The saturation field of the Hubbard model on the plaquette ladder

Spin-½ electrons move on an infinite one-dimensional lattice with sites A, B, C and D in each cell. Each cell's bonds, with the far end's cell offset in brackets, are of three types:
  α (in plaquettes): A–B, C–D, with t = 1
  β (in plaquettes): A–C, B–D, with t = 1
  γ (between plaquettes): B–A(1), D–C(1), with t = 0.3
Each site has three bonds.

  H = −Σ_bonds t T_ij + Σ_sites (U/2) q_i²,

with T_ij = Σ_σ (c†_iσ c_jσ + h.c.) and q_i = n_i − 1. Here U = 8. There is n = 1 electron per site. A field adds −ω times the total Sᶻ. What is the least ω = ω_c at which the state with all spins up is a ground state?

Bounds are rounded outwards (lower ones down, upper ones up), and Lanczos's values of Δ up; a tiny safety margin can shift even round values. Percentages come from the printed bounds.

A lower bound on ω_c. The polarized state cannot hop, and is an eigenstate of H with energy 0 per site. If one flipped spin changes H by Δ, a dilute gas of them wins for ω < −Δ. Apply S⁻_A − S⁻_B − S⁻_C + S⁻_D, summed over the cells R with phase exp(ikR) at k = 0. Lanczos's recursion from this state has the diagonal elements 0, 8, 8, 8, 8 and squared couplings 8.36, 1816/209, ≈1.5741, ≈11.212. Numbers marked ≈ are rounded from exact fractions, which the later steps use. Two vectors give Δ = 4 − √(16 + 8.36) ≤ −0.9355, and further ones −1.0354, −1.0375 and −1.0379.
A larger basis has every configuration, up to translation, that H reaches in a few steps from a flip within one site. With 160 of them, the lowest Δ is about −1.038 at k = 0, −1.035 at π/6, −1.027 at π/3, −1.015 at π/2, −1.003 at 2π/3, −0.993 at 5π/6 and −0.990 at π. At k = 0 the proved bounds are:
steps | configurations | ω_c is at least
1 | 16 | 0.9355
2 | 32 | 1.0355
3 | 48 | 1.0378
4 | 64 | 1.0379
Going on to 192 configurations adds nothing at this precision.
The flip can also fall apart. A hole at k = 0 changes H by at most 1.7000, and a distant down electron at k = 0 by at most 1.7000, which together prove nothing.

An upper bound. Spread the terms of one cell of H − ωSᶻ over equivalent places in a cluster operator h, or in several (I, II, …). The whole is then a positive sum of symmetric copies of these, so if all spins up is lowest in each, it is an exact ground state. The table has the least ω for which this was proved, with each type of term's total shared equally and with the shares optimized. In equal sharing, each of several clusters counts once for every symmetric copy that it has per cell. All sites are equivalent. Sites are named by position, so B1 is site B of cell 1.
row | sites | bonds | equal weights | optimized | excess over 1.0379 | seconds
(a) | A0 C0; A0 B0; B0 A1 | 1β; 1α; 1γ | 3.212 | 2.096 | 102% | 0.1
(b) | A0 B0 C0; B0 D0 A1 | 1α 1β; 1β 1γ | 3.513 | 1.475 | 42% | 0.2
(c) | A0 B0 D0 A1 | 1α 1β 1γ | 2.530 | 1.231 | 19% | 0.1
(d) | A0 B0 C0 D0 A1 | 2α 2β 1γ | 1.565 | 1.101 | 6.1% | 0.3
(e) | A0 B0 C0 D0 A1 C1 | 2α 3β 2γ | 1.584 | 1.066 | 2.7% | 0.7
(f) | A0 B0 C0 D0 A1 B1 C1 | 3α 3β 2γ | 1.383 | 1.065 | 2.6% | 4

Row (a), with sites numbered from 1 as listed, has bonds β 12 in I, α 12 in II and γ 12 in III. At ω = 2.1, take
  h on I = −2 T_12 + 6.957(q_1² + q_2²)/2 − 3.65(Sᶻ_1 + Sᶻ_2)/2.
  h on II = −2 T_12 + 6.956(q_1² + q_2²)/2 − 3.651(Sᶻ_1 + Sᶻ_2)/2.
  h on III = −0.6 T_12 + 2.087(q_1² + q_2²)/2 − 1.099(Sᶻ_1 + Sᶻ_2)/2.
All spins up has −1.825, −1.8255 and −0.5495. With Sᶻ lower by ½, 1, 3/2, … the lowest levels exceed that by about 2.39, 0.003, 4.22, 3.65 on I; 2.39, 0.003, 4.22, 3.65 on II; 0.72, 0.003, 1.27, 1.10 on III. So ω_c ≤ 2.1. The table's 2.096 has a separate certificate, not shown, with less rounded coefficients.

Row (b) has bonds α 12, β 13 in I and β 12, γ 13 in II. At ω = 1.48, take
  h on I = −2 T_12 − 1.571 T_13 + 9.994 q_1² + 2.268 q_2² + 0.159 q_3² − 2.293 Sᶻ_1 − 1.286 Sᶻ_2 − 1.011 Sᶻ_3.
  h on II = −0.429 T_12 − 0.6 T_13 + 2.88 q_1² − 0.07 q_2² + 0.769 q_3² − 0.663 Sᶻ_1 − 0.279 Sᶻ_2 − 0.388 Sᶻ_3.
All spins up has −2.295 and −0.665. The levels exceed that by about 0.39, 0.004, 0.74, 0.91, 3.93, 4.59 on I; 0.005, 0.003, 0.11, 0.26, 1.04, 1.33 on II. So ω_c ≤ 1.48. The table's 1.475 has a separate certificate.

Row (d) has bonds α 12 34, β 13 24, γ 25. At ω = 1.11, take
  h = −1.52 T_12 − 0.48 T_34 − 0.48 T_13 − 1.52 T_24 − 0.6 T_25 + 3.097 q_1² + 9.002 q_2² + 0.857 q_3² + 3.098 q_4² − 0.054 q_5² − 1.011 Sᶻ_1 − 1.727 Sᶻ_2 − 0.489 Sᶻ_3 − 1.012 Sᶻ_4 − 0.201 Sᶻ_5.
All spins up has −2.22. The levels exceed that by about 0.004, 0.007, 0.05, 0.17, 0.61, 0.75, 1.55, 1.69, 4.23, 4.44. So ω_c ≤ 1.11. The table's 1.101 has a separate certificate.

Row (e) has bonds α 12 34, β 13 24 56, γ 25 46. At ω = 1.07, take
  h = −2(T_12 + T_34)/2 − 0.363 T_13 − 1.648 T_24 + 0.011 T_56 − 0.6(T_25 + T_46)/2 + 3.147(q_1² + q_3²)/2 + 12.871(q_2² + q_4²)/2 − 0.018(q_5² + q_6²)/2 − 1.367(Sᶻ_1 + Sᶻ_3)/2 − 2.785(Sᶻ_2 + Sᶻ_4)/2 − 0.128(Sᶻ_5 + Sᶻ_6)/2.
All spins up has −2.14. The levels exceed that by about 0.001, 0.003, 0.007, 0.02, 0.07, 0.12, 0.63, 0.68, 1.71, 1.78, 4.21, 4.28. So ω_c ≤ 1.07. The table's 1.066 has a separate certificate.

Row (f) is best, and equal weights reach only 1.383. Result: 1.0379 ≤ ω_c ≤ 1.065. So no larger complex can lie more than 0.0271 per flip below the best of the trial states. The upper bound comes from row (f), by a separate certificate that is not shown.